Moment hierarchy for the spin-1/2 Heisenberg model on a modulated body-centred cubic lattice, J = (1, 0.5, 0.8, 0.5)

Spins 1/2 sit on an infinite body-centred cubic lattice with a periodic pattern of couplings. Its 3D cell has three sites (A1, A2, B), and A2(−1,1,0) is A2 shifted by (−1,1,0) cells. Each cell's twelve bonds form four symmetry classes:
class 1, J₁ = 1: A1–A2, A1–A2(−1,1,0) (making chains)
class 2, J₂ = 0.5: A1–B(−1,0,0), A1–B(0,1,0), A2–B(0,0,−1), A2–B(1,1,−1) (making one-dimensional strands)
class 3, J₃ = 0.8: A1–A2(−1,0,0), A1–A2(0,1,0) (making chains)
class 4, J₄ = 0.5: A1–B, A1–B(−1,1,0), A2–B(1,0,−1), A2–B(0,1,−1) (making one-dimensional strands)
H = Σ J Sᵢ·Sⱼ counts each bond once, with ħ = 1. Bound the ground-state energy per site, e.

Bounds and proved ranges are rounded outwards (lower ends down, upper ends up), and a tiny safety margin can shift even round values. Gaps and percentages come from the printed numbers.

Let c₁, c₂, c₃, c₄ be the means of ⟨S·S⟩ over each class. Then e = (2/3)c₁ + (2/3)c₂ + (8/15)c₃ + (2/3)c₄. Squares give a first bound. Their four-spin terms cancel by S×S = iS, and an unbonded pair is given its extreme S·S.
Let S be A1's spin, and L₁ the sum over A2, A2(−1,1,0), L₂ the sum over B(−1,0,0), B(0,1,0), L₃ the sum over A2(−1,0,0), A2(0,1,0) and L₄ the sum over B, B(−1,1,0). For U = −4.48 S − 0.5 L₁ − 0.45 L₂ − 0.39 L₃ − 0.45 L₄ + iS×(L₁ + 0.9 L₂ + 0.78 L₃ + 0.9 L₄) and V = 2.24 + S·(L₁ + 0.9 L₂ + 0.78 L₃ + 0.9 L₄),
  0 ≤ U†·U + V² = 20.0704 + 15.92 S·L₁ + 14.508 S·L₂ + 12.7608 S·L₃ + 14.508 S·L₄ + L₁² + 1.8 L₁·L₂ + 1.56 L₁·L₃ + 1.8 L₁·L₄ + 0.81 L₂² + 1.404 L₂·L₃ + 1.62 L₂·L₄ + 0.6084 L₃² + 1.404 L₃·L₄ + 0.81 L₄².
On average S·L₁ = 2c₁, S·L₂ = 2c₂, S·L₃ = 2c₃, S·L₄ = 2c₄, L₁² ≤ 2, L₁·L₂ ≤ 1, L₁·L₃ ≤ 1, L₁·L₄ ≤ 1, L₂² ≤ 2, L₂·L₃ ≤ 1, L₂·L₄ ≤ 1, L₃² ≤ 2, L₃·L₄ ≤ 1 and L₄² ≤ 2, so 31.84 c₁ + 29.016 c₂ + 25.5216 c₃ + 29.016 c₄ ≥ −36.1152.
Let S be B's spin, and L₂ the sum over A1(1,0,0), A1(0,−1,0), A2(0,0,1), A2(−1,−1,1) and L₄ the sum over A1, A1(1,−1,0), A2(−1,0,1), A2(0,−1,1). For U = −5S − 0.5 L₂ − 0.5 L₄ + iS×(L₂ + L₄) and V = 2.5 + S·(L₂ + L₄),
  0 ≤ U†·U + V² = 25 + 18S·L₂ + 18S·L₄ + L₂² + 2L₂·L₄ + L₄².
On average S·L₂ = 4c₂, S·L₄ = 4c₄, L₂² ≤ 6, L₂·L₄ ≤ 4 and L₄² ≤ 6, so 72c₂ + 72c₄ ≥ −45.
Multiplying by 0.0209 and 1047/1250000 and adding gives e ≥ −0.7925 + R, with the remainder R = 0.00122 c₁ − 0.00008 c₂ − 0.00007 c₃ − 0.00008 c₄ (rounded away from zero). Since c₁ ≥ −3/4, c₂ ≤ 1/4, c₃ ≤ 1/4 and c₄ ≤ 1/4, R ≥ −0.00098. So e ≥ −0.7935.

Any state bounds e from above. These repeat a unit along the given cell vectors, perhaps with commuting or disjoint gates on top, so that interval arithmetic can evaluate them on the infinite lattice.
optimized unit | repeated by | e ≤
six unentangled spins | (1,1,−2) (1,0,0) (0,1,0) | −0.6333
six spins with 24 commuting gates exp(−iθSᶻSᶻ), one a bond, in local axes | (1,1,−2) (1,0,0) (0,1,0) | −0.7226
one 6-site cluster | (1,1,−2) (1,0,0) (0,1,0) | −0.6585
one 6-site cluster joined by two 3-site gates | (1,1,−2) (1,0,0) (0,1,0) | −0.6822

The matrix ⟨P†Q⟩ over any list of operators is positive semidefinite in every state. A ground state averaged over symmetries keeps its energy, so entries can be equated under translations and 8 point operations, and many vanish or coincide by spin symmetries and time reversal. Optimizing over the remaining entries, or moments, is a semidefinite program, whose dual certificate is verified in interval arithmetic. Lists are centred on A1 and B, with 1 included, and reach is the sum of an operator's sites' distances from the centre, in bonds. For example, with A1, A2, B(−1,0,0) as sites 0 to 2, the matrix's real part, summed over components, includes
P \ Q | S₀ | S₁ | S₂ | iS₀×S₁ | iS₀×S₂
S₀ | 3/4 | c₁ | c₂ | −c₁ | −c₂
S₁ | c₁ | 3/4 | ⟨S₁·S₂⟩ | c₁ | 0
S₂ | c₂ | ⟨S₁·S₂⟩ | 3/4 | 0 | c₂
iS₀×S₁ | −c₁ | c₁ | 0 | 3/8 − (1/2)c₁ | (1/2)⟨S₁·S₂⟩
iS₀×S₂ | −c₂ | 0 | c₂ | (1/2)⟨S₁·S₂⟩ | 3/8 − (1/2)c₂

rung | operators added (how many at each centre) | moments | e ≥ | relative gap to −0.7226 | uncertified c₁, c₂, c₃, c₄ | seconds
1 | Sᵢ to reach 1 (9+9) | 18 | −1.9001 | 163% | −0.750, −0.750, −0.750, −0.750 | <0.1
2 | Sᵢ to reach 2 (35+35) | 76 | −1.9001 | 163% | −0.750, −0.750, −0.750, −0.750 | <0.1
3 | Sᵢ·Sⱼ on bonds to reach 1 (8+8) | 76 | −1.1790 | 63% | −0.465, −0.465, −0.465, −0.465 | <0.1
4 | Sᵢ×Sⱼ on bonds to reach 1 (8+8) | 76 | −0.8044 | 11% | −0.343, −0.305, −0.318, −0.305 | <0.1
5 | rank-2 SᵢSⱼ on bonds to reach 1 (8+8) | 76 | −0.8044 | 11% | −0.343, −0.305, −0.318, −0.305 | <0.1
6 | products of spins two steps apart to reach 2 (162+162) | 985 | −0.7672 | 6.2% | −0.328, −0.292, −0.299, −0.292 | 0.7
7 | three-spin products to reach 2 (112+112) | 985 | −0.7672 | 6.2% | −0.328, −0.292, −0.299, −0.292 | 2
8 | Sᵢ to reach 3 (91+91); Sᵢ·Sⱼ on bonds to reach 3 (64+64); Sᵢ×Sⱼ on bonds to reach 3 (64+64) | 4335 | −0.7523 | 4.1% | −0.323, −0.284, −0.296, −0.284 | 44
Rank 2 is the symmetric traceless part of the tensor product, and pairs two steps apart get all three products. Three-spin products live on connected triples, as Sᵢ(Sⱼ·Sₖ) and Sᵢ·(Sⱼ×Sₖ). The levels of an eight-arm star require 2c₁ + 2c₂ + 2c₃ + 2c₄ ≥ −2.5, but rungs 1, 2, 3, 4 and 5 have −6.000, −6.000, −3.720, −2.542 and −2.542. Rung 6 has −2.422.

Starting from rung 7's −0.7672, each group of operators is either dropped or extended by one shell, and the extensions' gains were used to choose rung 8:
operators | e ≥ if dropped | next reach (how many) | moments | e ≥ if extended
Sᵢ | −0.7672 | 3 (91+91) | 3051 | −0.7550
Sᵢ·Sⱼ on bonds | −0.7672 | 3 (64+64) | 1865 | −0.7672
Sᵢ×Sⱼ on bonds | −0.7672 | 3 (64+64) | 2655 | −0.7564
rank-2 SᵢSⱼ on bonds | −0.7672 | not run | – | –
products of spins two steps apart | −0.7925 | not run | – | –
three-spin products | −0.7672 | not run | – | –
Dropping products of spins two steps apart costs most, 0.0253 or 57% of that rung's gap. Of the extensions that were run, that of Sᵢ gains most, 0.0122 or 27% of that rung's gap. Adding Sᵢ·Sⱼ on bonds gained 0.7211 at first, but none of that is lost by dropping them now.

Rung 8 raises the −0.7935 worked out above to −0.7523, with a separate certificate that isn't printed. So −0.7523 ≤ e ≤ −0.7226, which is 0.0893 to 0.1190 below the unentangled state's −0.6333. Quantum Monte Carlo on 1152 sites at temperature 1/40 gives an uncertified −0.7354 ± 0.0001, 57% of the way from the lower bound to the upper. Minimizing and maximizing a mean under rung 7 and e ≤ −0.7226 bounds it too.
symmetry-averaged mean | rung 8, uncertified | best trial state | proved range
c₁ | −0.323 | −0.311 | −0.410 to −0.207
c₂ | −0.284 | −0.273 | −0.355 to −0.190
c₃ | −0.296 | −0.285 | not run
c₄ | −0.284 | −0.273 | −0.355 to −0.190
S·S on A1–A1(1,0,0) (2 steps) | 0.228 | not run | ≥ 0.138
S·S on A1–A2(−1,0,1) (2 steps) | 0.216 | not run | ≥ 0.021
S·S on A1–A1(0,0,1) (3 steps) | −0.210 | not run | −0.383 to 0.097
S·S on A1–A2(1,0,0) (3 steps) | −0.217 | not run | not run
S·S on A1–A1(2,0,0) (4 steps) | 0.228 | not run | not run

At other values of J₄, rung 7 and a state with commuting gates, its repeating unit and angles chosen afresh for each row, give these bounds, beside the rung's uncertified means:
J₄ | e ≥ | e ≤ | relative gap | c₁ | c₂ | c₃ | c₄ | S·S on A1–A1(1,0,0)
−0.1 | −0.5705 | −0.5319 | 7.3% | −0.34 | −0.32 | −0.29 | −0.17 | 0.20
0.1 | −0.6254 | −0.5882 | 6.3% | −0.34 | −0.31 | −0.30 | −0.23 | 0.22
0.3 | −0.6924 | −0.6524 | 6.1% | −0.33 | −0.30 | −0.30 | −0.27 | 0.23
0.7 | −0.8476 | −0.7974 | 6.3% | −0.32 | −0.28 | −0.29 | −0.31 | 0.23
0.9 | −0.9319 | −0.8754 | 6.5% | −0.32 | −0.27 | −0.29 | −0.32 | 0.23
1.3 | −1.1083 | −1.0386 | 6.7% | −0.31 | −0.25 | −0.28 | −0.34 | 0.23